Certifying the spin gap of a 10-dot piece of the triangular lattice in the extended Hubbard model

The dots, with one orbital each, lie on a triangular grid:

   1       2
 3   4   5   6
   7       8
     9  10

The 14 nearest-neighbour bonds are 3–4–5–6, 9–10, 1–3, 1–4, 2–5, 2–6, 3–7, 4–7, 5–8, 6–8, 7–9 and 8–10. The Hamiltonian is H = −t Σ hᵢⱼ + U Σ nᵢ↑nᵢ↓ + Σ Vᵢⱼnᵢnⱼ, where hᵢⱼ = Σσ (c†ᵢσ cⱼσ + h.c.) hops along a bond. Here t = 1 and U = 8, so energies are in units of t. The last sum has each pair of dots once. At r spacings apart, Vᵢⱼ is 2/r rounded to 0.01.

For eight electrons in this finite lattice model, E(S) is the lowest energy with total spin S. Which spin lies lowest, and by how much?

Bounds are rounded outwards (lower ones down, upper ones up). Gaps and ratios come from the rounded numbers.

The one-electron levels are −3.023, −2.372, −1.388, −0.373, 0.285, 0.520, 1, 1.537, 1.606 and 2.208, so eight free electrons close a shell below a gap of 0.658. Dot by dot, the frontier orbitals are (0.43, −0.43, 0.10, 0.06, −0.06, −0.10, −0.45, 0.45, −0.33, 0.33) at −0.373 and (0.53, 0.53, 0.10, −0.25, −0.25, 0.10, −0.31, −0.31, 0.24, 0.24) at 0.285. The table has the first four of the five possible spins.

S | multiplets | free electrons | E(S) ≤ (Lanczos vector)
0 | 13,860 | −14.31 | 25.373
1 | 20,790 | −13.65 | 25.471
2 | 8,250 | −11.75 | 26.262
3 | 1,155 | −8.37 | 28.067

The trial states suggest Δ = E(1) − E(0) ≈ 0.098, but a positive lower bound on Δ needs a lower bound on E(1) above 25.373. We minimize ⟨H⟩ over moments for which ⟨A†B⟩ is a positive semidefinite matrix, and verify the dual solution in interval arithmetic. The sector enters as ⟨A†Z⟩ = 0 for Z = Σnᵢ − 8 and the total Sᶻ − S and S⁺, which annihilate a multiplet's top state. Moments are averaged over the symmetry (1↔2, 3↔6, 4↔5, 7↔8, 9↔10). Rung 0 draws A and B from 1, cᵢσ, nᵢ, nᵢ↑nᵢ↓, cᵢ↑cᵢ↓ and the spins Sᵢ, and each later rung adds a family, all together with adjoints, spin-rotated images and i ↔ j.

rung | added | moments | seconds | E(0) ≥ | E(1) ≥ | Δ ≥ | Δ ≤
0 | – | 180 and 325 | 0.1 | 19.089 | 19.644 | −5.729 | 6.382
1 | nᵢ↓cᵢ↑ on the 10 dots | 250 and 465 | 0.1 | 23.289 | 23.660 | −1.713 | 2.182
2 | c†ᵢσ cⱼσ′ and cᵢσ cⱼσ′ on the 14 bonds | 702 and 1673 | 2.9 | 24.299 | 24.662 | −0.711 | 1.172
3 | Sᶻᵢcⱼ↑ + S⁻ᵢcⱼ↓ on the 14 bonds | 1052 and 2385 | 6.0 | 24.746 | 24.985 | −0.388 | 0.725
4 | nᵢcⱼ↑ on the 14 bonds | 1652 and 3609 | 19 | 24.892 | 25.143 | −0.230 | 0.579

No rung proves Δ > 0: the last leaves 0.328 between the bounds on E(1), which is 3.3 times the expected gap. The differences of each rung's two lower bounds, 0.371, 0.363, 0.239 and 0.251 from rung 1 on, are only estimates. At rung 2, a rotation-invariant mixture with only ⟨S²⟩ ≥ 2 has 702 moments and gives E(1) ≥ 24.303, a loss of 0.359. Keeping Sᶻ = 1 but dropping the condition on S⁺ gives 24.652, a loss of 0.010.

Some uncertified moments at rung 4, beside the symmetry-averaged trial states', are:

moment | S = 0, optimum | S = 0, trial | S = 1, optimum | S = 1, trial
⟨Sᶻ₁⟩ | 0.000 | 0.000 | 0.310 | 0.368
⟨Sᶻ₃⟩ | 0.000 | 0.000 | −0.023 | −0.068
⟨Sᶻ₄⟩ | 0.000 | 0.000 | 0.002 | −0.007
⟨Sᶻ₇⟩ | 0.000 | 0.000 | 0.134 | 0.176
⟨Sᶻ₉⟩ | 0.000 | 0.000 | 0.077 | 0.031
⟨h₁₃⟩ | 0.803 | 0.787 | 0.695 | 0.678
⟨h₁₄⟩ | 0.647 | 0.626 | 0.576 | 0.541
⟨h₃₄⟩ | 1.002 | 1.038 | 1.000 | 1.047
⟨h₃₇⟩ | 0.847 | 0.864 | 0.899 | 0.942
⟨h₄₅⟩ | 0.427 | 0.310 | 0.443 | 0.336
⟨h₄₇⟩ | 0.720 | 0.759 | 0.766 | 0.824
⟨h₇₉⟩ | 0.818 | 0.728 | 0.697 | 0.528
⟨h₉,₁₀⟩ | 0.926 | 0.825 | 0.952 | 1.040
electrons per orbital at −0.373 | 1.262 | 1.185 | 1.030 | 0.939
electrons per orbital at 0.285 | 0.672 | 0.697 | 0.828 | 0.883
electrons per orbital at 0.520 | 0.220 | 0.189 | 0.251 | 0.215
electrons per orbital at 1.000 | 0.357 | 0.387 | 0.430 | 0.438

For other values of U the first rungs give these lower bounds on Δ.

U | E(0) ≤ | E(1) ≤ | difference | rung 1 | rung 2 | rung 3
1 | 17.499 | 18.283 | 0.784 | −1.251 | 0.397 | 0.428
2 | 19.522 | 20.056 | 0.534 | −1.193 | 0.265 | 0.287
4 | 22.472 | 22.740 | 0.268 | −1.256 | −0.110 | −0.002
16 | 27.175 | 27.206 | 0.031 | −1.986 | −1.071 | −0.602